Replacing the long-range repulsion in an acyclic C₁₂H₁₄ non-Kekulé diradical by a short-range lower bound

The molecule is C₁₂H₁₄, with the SMILES [CH2]C([CH2])=CC(C=C)=C(C=C)C=C. Its 12 carbons, numbered in that order, have one π orbital each, and the 11 bonds are 1–2–3, 4–5–6–7, 8–9–10, 11–12, 2–4, 5–8 and 8–11. The Hamiltonian is H = −t Σ hᵢⱼ + U Σ nᵢ↑nᵢ↓ + Σ Vᵢⱼ(nᵢ − 1)(nⱼ − 1), where hᵢⱼ = Σσ (c†ᵢσ cⱼσ + h.c.) hops along a bond. Here t = 2.4 eV and U = 11.26 eV. The geometry is idealized as flat, with bonds of 1.4 Å and 120° angles; 1–2–4–5, 2–4–5–8, 4–5–6–7, 4–5–8–11, 5–8–9–10 and 5–8–11–12 are trans. The last sum has each pair of atoms once. At r Å apart, Vᵢⱼ is Ohno's form U/√(1 + (Ur/14.4)²) rounded to 0.01 eV, which at the shortest distances gives 7.59 eV at 1.40 Å, 5.25 eV at 2.425 Å and 4.68 eV at 2.80 Å.

E₀ is the lowest energy of this finite Pariser–Parr–Pople model with 12 π electrons. How much of the repulsion can a short-range model keep, while staying below it as an operator?

Bounds are rounded outwards (lower ones down, upper ones up), and the uniform repulsion W is rounded down. Errors come from the printed numbers.

Up to one-body terms the repulsion is ½Σᵢⱼ Vᵢⱼnᵢnⱼ, with Vᵢᵢ = U. Some of its rows are:
atom 1: 11.26, 7.59, 5.25, 5.25, 3.67, 3.28, 2.51, 2.87, 2.77, 2.20, 2.31, 1.95
atom 2: 7.59, 11.26, 7.59, 7.59, 5.25, 4.68, 3.28, 3.67, 3.28, 2.51, 2.87, 2.31
atom 3: 5.25, 7.59, 11.26, 5.25, 4.68, 5.25, 3.67, 3.28, 2.77, 2.20, 2.77, 2.20
atom 4: 5.25, 7.59, 5.25, 11.26, 7.59, 5.25, 3.67, 5.25, 4.68, 3.28, 3.67, 2.87
atom 5: 3.67, 5.25, 4.68, 7.59, 11.26, 7.59, 5.25, 7.59, 5.25, 3.67, 5.25, 3.67
atom 6: 3.28, 4.68, 5.25, 5.25, 7.59, 11.26, 7.59, 5.25, 3.67, 2.87, 4.68, 3.28

Put xᵢ = nᵢ − 1, so that Σxᵢ = 0; all eigenvalues below are on such neutral vectors. If V − W is positive semidefinite on them, dropping ½x·(V − W)x can only lower the energy. This is Onsager's argument, and it leaves the repulsion W and a one-body potential. The simpler model's ground state, tried in the full H, also gives an upper bound. A uniform on-site W can be as large as V's least eigenvalue, 1.747 eV, whose charge pattern is (0.05, −0.22, 0.05, 0.33, −0.56, 0.27, −0.08, 0.54, −0.29, 0.09, −0.24, 0.07). With W = 1.74 eV, the dropped term's mean in H's numerical ground state is spread over V's eigenvectors as follows.

eigenvalue v | ⟨x²⟩ along it | ½(v − 1.74)⟨x²⟩
1.747 | 0.6616 | 0.002
2.232 | 0.5858 | 0.144
2.526 | 0.5726 | 0.225
3.041 | 0.6006 | 0.391
3.853 | 0.5083 | 0.537
5.164 | 0.3318 | 0.568
5.823 | 0.2458 | 0.502
7.582 | 0.1314 | 0.384
9.577 | 0.1558 | 0.611
12.745 | 0.0838 | 0.461
20.072 | 0.0447 | 0.410

A small semidefinite program then chooses, for each of three ranges, a W that is positive semidefinite on neutral vectors and makes that mean nearly least, and V − W ⪰ 0 is checked exactly after rounding. The longest-ranged W is not shown. The table has each entry where some W isn't 0.

atom or pair | V | W on-site | W up to one bond
1 | 11.26 | 5.70 | 5.17
2 | 11.26 | 0.65 | 4.72
3 | 11.26 | 5.17 | 5.15
4 | 11.26 | 2.81 | 4.28
5 | 11.26 | 1.00 | 3.44
6 | 11.26 | 1.91 | 3.33
7 | 11.26 | 3.73 | 5.49
8 | 11.26 | 1.86 | 4.33
9 | 11.26 | 1.38 | 5.51
10 | 11.26 | 4.21 | 5.91
11 | 11.26 | 2.02 | 4.27
12 | 11.26 | 3.53 | 5.46
1–2 | 7.59 | 0 | 1.77
2–3 | 7.59 | 0 | 1.71
2–4 | 7.59 | 0 | 1.45
4–5 | 7.59 | 0 | 1.02
5–6 | 7.59 | 0 | 0.81
5–8 | 7.59 | 0 | 1.19
6–7 | 7.59 | 0 | 1.42
8–9 | 7.59 | 0 | 1.48
8–11 | 7.59 | 0 | 1.54
9–10 | 7.59 | 0 | 2.75
11–12 | 7.59 | 0 | 1.99

Each interacting model's energy is certified by Barta's inequality in Lieb's cone of spin-reflection-positive states, in about 13 s. The best determinant found, with Sᶻ = 1, gives −21.909 eV, which is 1.407 eV above the last row's upper bound. Errors are measured from that bound, as shares of this correlation energy.

W | largest eigenvalue of V − W | dropped term's mean in H's state | Σ⟨nᵢ↑nᵢ↓⟩ in the simpler model | E₀ ≥ | E₀ ≤ | lower bound's error
none (Hartree) | 20.07 | 7.646 | degenerate | −32.941 | – | 684%
uniform on-site | 18.33 | 4.235 | 2.44 | −28.385 | −22.223 | 360%
on-site | 17.15 | 2.680 | 2.21 | −26.474 | −22.680 | 224%
up to one bond | 12.33 | 1.520 | 2.13 | −24.994 | −23.123 | 119%
up to two bonds | 8.55 | 0.979 | 2.07 | −24.372 | −23.226 | 75%
all of V | 0.00 | 0.000 | 1.96 | −23.317 | −23.316 | –

Cutting V off in the fluctuations x, while keeping the one-body potential, isn't safe. Taking U alone or U and the bonds' Vᵢⱼ as W leaves least eigenvalues of −9.51 and −11.67 eV in V − W, and gives energies of about −13.399 and −25.749 eV, the first of which is above E₀.